Quantum bond vibrations in perylene, C₂₀H₁₂

In a Su–Schrieffer–Heeger model without Coulomb terms, 20 π electrons in all, each of spin ½, move on 20 carbon atoms, bonded along 1–2–3–4–5–6–7–8–9–10–1, 3–8, 7–19–20–11–12–13–14–15–16–17–18–19, 9–11, 15–20. The one-electron matrix h has −t on each of the 24 bonds, and each t is the coordinate of its own untruncated oscillator, with the potential (t − 1)²/κ and the quantum ω. In units of an unstrained bond's hopping, κ = 0.8 and ω = 0.1. Enclose the ground energy E, counted from the free oscillators' zero-point energy.

Bounds are rounded outwards (lower ones down, upper ones up), and both terms of a bond's energy are rounded so as to lower it. The tables' gaps come from the printed numbers.

At t = 1, det(x + h) = (x − 1)⁴(x + 1)⁴(x³ − 3x − 1)(x³ − 3x + 1)(x³ + 2x² − 5x − 9)(x³ − 2x² − 5x + 9). The occupied Hückel levels are −2.588, −2.182, −1.879, −1.594, −1.532, −1.000, −1.000, −1.000, −1.000, −0.347, which before rounding give −28.245. A Lewis structure that doubles 1–10, 2–3, 4–5, 6–7, 8–9, 11–20, 12–13, 14–15, 16–17, 18–19, at t = 1.8, gives E ≤ −10·2.8 = −28.

At any geometry the electrons' energy is at least −tr|X|, with X = h − μ, and tr|X| ≤ tr(A + XA⁻¹X)/2 for every matrix A > 0. That is quadratic in the t's, so H lies above a set of softened harmonic oscillators. For μ = 0 and a diagonal A, each atom adds −A/2. A bond gains −ct², with c the mean of 1/A on its two atoms, and its ground energy is −c/(1 − κc) + (ω/2)(√(1 − κc) − 1).
A = 2.4, as in McClelland's bound, gives E ≥ −20·1.2 − 24(0.625 + 0.0092) = −39.2208. Better, take A = 2.2 on the twelve atoms with two bonds and 2.6 on the eight atoms with three bonds:
eight bonds of type 2–2: c = 5/11, 1 − κc = 7/11, energy −0.7143 − 0.0102
eight bonds of type 2–3: c = 60/143, 1 − κc = 95/143, energy −0.6316 − 0.0093
eight bonds of type 3–3: c = 5/13, 1 − κc = 9/13, energy −0.5556 − 0.0084
So E ≥ −(12·2.2 + 8·2.6)/2 − 8·0.7245 − 8·0.6409 − 8·0.564 = −39.0352.

From above, relaxing the bonds to t = 1 + κp, with p the bond order, moves the levels to −3.72, −3.22, −2.78, −2.36, −2.31, −1.53, −1.49, −1.46, −1.46, −0.62, at an elastic cost of 6.843. From the unrounded levels, that determinant gives E ≤ −35.055, and mixing in states with one phonon and one electron–hole pair gives E ≤ −35.137 (50 ms). The unrounded levels' HOMO–LUMO gap goes from 0.695 to 1.244. The tables give upper minus lower bound relative to the upper bound's gain over Hückel, here 6.892. The choice A = |X|, with μ at the Fermi level, makes the inequality exact at one geometry. At the relaxed one its diagonal is 2.05, 1.93, 2.32, 1.93, 2.05, 1.94, 2.26, 2.26, 2.26, 1.94, 2.26, 1.94, 2.05, 1.93, 2.32, 1.93, 2.05, 1.94, 2.26, 2.26. The first two rows are worked above, and each later bound is a separate certificate with a full matrix A.
A | E ≥ | gap
a number | −39.2208 | 59%
by number of bonds | −39.0352 | 57%
|X| with every t ≈ 1.47 | −35.546 | 5.9%
|X| at the relaxed geometry | −35.395 | 3.7%
optimized (90 ms) | −35.390 | 3.7%

At the relaxed geometry the comparison potential touches the true one and is convex, so for classical nuclei that geometry is the global minimum (to 10⁻⁶ in energy). The optimized A leaves frequencies of 0.61 to 0.83 times ω. Against the determinant it loses 0.335, 1.3% of that in the potential's minimum and 98.7% in zero-point energy, while the phonon admixture gains 0.082. Uncertified:
bonds | Hückel p | relaxed t | mean t in the lower bound
1–2, 4–5, 13–14, 16–17 | 0.71 | 1.59 | 1.58
1–10, 5–6, 12–13, 17–18 | 0.63 | 1.48 | 1.48
2–3, 3–4, 14–15, 15–16 | 0.55 | 1.43 | 1.43
3–8, 15–20 | 0.53 | 1.44 | 1.43
6–7, 9–10, 11–12, 18–19 | 0.64 | 1.55 | 1.53
7–8, 8–9, 11–20, 19–20 | 0.53 | 1.42 | 1.41
7–19, 9–11 | 0.41 | 1.29 | 1.29

one change | range of relaxed t | E ≥, relaxed A | E ≥, optimized A | E ≤ | gap
ω = 0.03 | as above | −35.158 | −35.157 | −35.080 | 1.1%
ω = 0.3 | as above | −36.074 | −36.035 | −35.280 | 11%
ω = 0.5 | as above | −36.752 | −36.653 | −35.401 | 17%
ω = 1 | as above | −38.449 | −38.110 | −35.644 | 33%
κ = 0.1 | 1.04 to 1.07 | −29.147 | −29.147 | −29.107 | 4.6%
κ = 0.2 | 1.08 to 1.14 | −30.045 | −30.045 | −29.969 | 4.4%
κ = 0.3 | 1.12 to 1.22 | −30.941 | −30.940 | −30.830 | 4.3%
κ = 1.2 | 1.40 to 1.90 | −38.944 | −38.937 | −38.591 | 3.3%
κ = 1.5 | 1.47 to 2.15 | −41.605 | −41.597 | −41.191 | 3.1%